Two-electron density-matrix bounds for triplet TiCH₃⁺, (4e, 7o)

The model geometry, chosen for the triplet, is C3v, with these bond lengths in Å: Ti–C 2.03; each C–H 1.11. Angle: H1–C–H2 109°. H is the Coulomb Hamiltonian of 4 electrons in the 7 natural orbitals of a ³A″ CASSCF/cc-pVDZ solution, with 13 inner orbitals (10 a′, 3 a″) kept full. This finite model is defined by its integrals in double precision, and its lower bounds say nothing about the continuum.

Orbitals (Cs labels; main atomic weights; outer means beyond the valence shells):
1 (a′): σ(Ti–C); C 2p 61%, Ti 3d 16%
2 (a″), 3 (a′), 4 (a′), 5 (a″): Ti 3d
6 (a′): σ*(Ti–C); Ti 3d 29%, Ti 4s 29%, non-valence 17%
7 (a′): partly outer

The determinant Φ with occupations |2110000⟩ and unpaired spins up lies at −887.7920 hartree. E is H's lowest triplet eigenvalue, in millihartree (mEh) from there, and −E will be called the correlation energy. How closely does each positivity condition bound E, and what does it forbid?

Energy bounds are rounded outwards (lower ones down, upper ones up). The gaps and percentages that follow come from the printed numbers, and are rounded down where marked ≥.

⟨H⟩ is linear in the one- and two-electron density matrices (the moments), so its minimum under conditions that every state obeys is a lower bound, here certified in interval arithmetic. The minimizing moments are called the optimum. With annihilators a, occupations n = a†a and their total N, ⟨B†B⟩ ≥ 0 for any linear combination B of monomials aa (D), a†a† (Q) or a†a (G). For aaa (T1) or a†aa (T2), the three-electron terms cancel in ⟨B†B + BB†⟩ ≥ 0. With S_z = S = 1, the sum rules are ⟨X(N↑ − 3)⟩ = ⟨X(N↓ − 1)⟩ = ⟨XS₊⟩ = 0 for X = 1 or a†a. They fix 3 ↑↑, 3 ↑↓ and 0 ↓↓ electron pairs, and 6, 24 and 15 hole pairs. The 923 distinct moments fill blocks of these sizes.
operators | A′ | A″
D, Q, ΔS_z = 0 | 29 | 20
D, Q, ΔS_z = ±1 | 11 | 10
G, ΔS_z = 0 | 58 | 40
G, ΔS_z = ±1 | 29 | 20
T1, ΔS_z = ±1/2 | 75 | 72
T1, ΔS_z = ±3/2 | 15 | 20
T2, ΔS_z = ±1/2 | 260 | 230
T2, ΔS_z = ±3/2 | 75 | 72

Full CI (110 ³A″ functions) gives a state Ψ with the leading weights |2110000⟩ 0.877, |2001100⟩ 0.104, |0110020⟩ 0.013, |0001120⟩ 0.0016, |1110010⟩ 0.0015, |0110002⟩ 0.0015 and occupations 1.964, 0.894, 0.893, 0.106, 0.106, 0.032, 0.004. Ψ proves E ≤ −22.9556 and is numerically exact, so a lower bound's gap to that is its own slack. Among cheaper upper bounds, CISD (59 functions) gives −22.17 and CISDT (101 functions) gives −22.22, with excitations counted by orbital occupations.

In the ladder, Pauli caps each spin orbital at one electron. An eigenvalue is the least value of a condition's mean square over B with coefficients of norm 1, and the last column has those below −10⁻⁵ of the next two conditions, at each optimum.
conditions | E ≥ | gap | gap over −E | seconds | eigenvalues
D | −532 | 509.0444 | 2218% | 0.3 | Q −1.0, G −2.3
D+Pauli | −284 | 261.0444 | 1137% | 0.3 | Q −0.59, G −1.0
DQ | −37.31 | 14.3544 | 63% | 0.4 | G −0.11, T1 −0.11
DG | −23.657 | 0.7014 | 3.1% | 0.5 | Q −0.00031, T1 −0.0089
DQG | −23.656 | 0.7004 | 3.1% | 0.6 | T1 −0.0088, T2 −0.017
DQG+T1 | −23.1078 | 0.1522 | 0.66% | 1.1 | T2 −0.0012
DQG+T2 | −22.9565 | 0.0009 | 0.0039% | 7.3 | –
DQG+T1+T2 | −22.9565 | 0.0009 | 0.0039% | 7.4 | –

The D+Pauli optimum violates Q, for example on orbital 1 [σ(Ti–C)]. For B = a†₁↑a†₁↓, B†B = (1−n₁↑)(1−n₁↓) = 1 − n₁↑ − n₁↓ + n₁↑n₁↓ has the mean 0.017 in Ψ, but −0.454 in that optimum. In all, Q closes 95% of the D+Pauli gap. Imposing this inequality alone gives E ≥ −177.8, or 43% of the gain from Q.

The DQ optimum violates G, for example on orbitals 1 [σ(Ti–C)] and 3 [Ti 3d]. For B = a†₁↑a₃↑, B†B = (1−n₁↑)n₃↑ = n₃↑ − n₁↑n₃↑ has the mean 0.015 in Ψ, but −0.026 in that optimum. In all, G closes 95% of the DQ gap. Imposing this inequality alone gives E ≥ −37.08, or 1.7% of the gain from G. All of G on these 2 orbitals gives E ≥ −37.05, or 1.9% of that gain.

Q adds next to nothing to DG.

The DQG optimum violates T1, for example on orbitals 1 [σ(Ti–C)], 4 [Ti 3d] and 6 [σ*(Ti–C)]. For B = a₆↓a₄↑a₁↑ (braces are anticommutators), {B†, B} = n₁↑n₄↑n₆↓ + (1−n₁↑)(1−n₄↑)(1−n₆↓) = 1 − n₁↑ − n₄↑ − n₆↓ + n₁↑n₄↑ + n₁↑n₆↓ + n₄↑n₆↓ has the mean 0.003 in Ψ, but −0.003 in that optimum. In all, T1 closes 78% of the DQG gap. Imposing this inequality alone gives E ≥ −23.650, or 1.1% of the gain from T1. All of T1 on these 3 orbitals gives E ≥ −23.647, or 1.6% of that gain.

The DQG optimum violates T2, for example on orbitals 1 [σ(Ti–C)] and 4 [Ti 3d]. For B = a†₁↓a₄↑a₁↑, {B†, B} = n₁↑(1−n₁↓)n₄↑ + (1−n₁↑)n₁↓(1−n₄↑) = n₁↓ − n₁↑n₁↓ + n₁↑n₄↑ − n₁↓n₄↑ has the mean 0.001 in Ψ, but −0.004 in that optimum. In all, T2 closes 99.9% of the DQG gap. Imposing this inequality alone gives E ≥ −23.644, or 1.7% of the gain from T2. All of T2 on these 2 orbitals gives E ≥ −23.644, or 1.7% of that gain.

The DQG+T1 optimum violates T2, for example on orbitals 3 [Ti 3d] and 7 [partly outer]. For B = a†₇↓a₇↑a₃↑, {B†, B} = n₃↑n₇↑(1−n₇↓) + (1−n₃↑)(1−n₇↑)n₇↓ = n₇↓ + n₃↑n₇↑ − n₃↑n₇↓ − n₇↑n₇↓ has the mean 0.0002 in Ψ, but −0.0005 in that optimum. In all, T2 closes 99.4% of the DQG+T1 gap. Imposing this inequality alone gives E ≥ −23.1062, or 1.1% of the gain from T2. All of T2 on these 2 orbitals gives E ≥ −23.1058, or 1.3% of that gain.

The optima's moments, here and above, are uncertified. In this selection, n with no arrow counts both spins, and S is an orbital's spin.
rounded mean of | Ψ | DQG+T1+T2 | DQG+T1 | DQG | DQ
n₁ | 1.964 | 1.964 | 1.963 | 1.961 | 1.932
n₂ | 0.894 | 0.894 | 0.888 | 0.872 | 0.753
n₃ | 0.893 | 0.893 | 0.889 | 0.865 | 0.780
n₄ | 0.106 | 0.106 | 0.112 | 0.129 | 0.241
n₅ | 0.106 | 0.106 | 0.111 | 0.135 | 0.226
n₆ | 0.032 | 0.032 | 0.032 | 0.033 | 0.049
n₇ | 0.004 | 0.004 | 0.004 | 0.005 | 0.018
a†₆↑a†₆↓a₁↓a₁↑ | −0.120 | −0.120 | −0.120 | −0.123 | −0.158
a†₇↑a†₇↓a₁↓a₁↑ | −0.040 | −0.040 | −0.041 | −0.041 | −0.057
a†₄↑a†₄↓a₁↓a₁↑ | −0.006 | −0.006 | −0.007 | −0.008 | −0.008
S₂·S₃ | 0.223 | 0.223 | 0.221 | 0.214 | 0.175
S₄·S₅ | 0.026 | 0.026 | 0.027 | 0.029 | 0.048

So −22.9565 ≤ E ≤ −22.9556. CISD provably holds at least 22.17/23.656 ≥ 93.7% of the correlation energy by DQG, and 22.17/22.9565 ≥ 96.5% by DQG+T1+T2.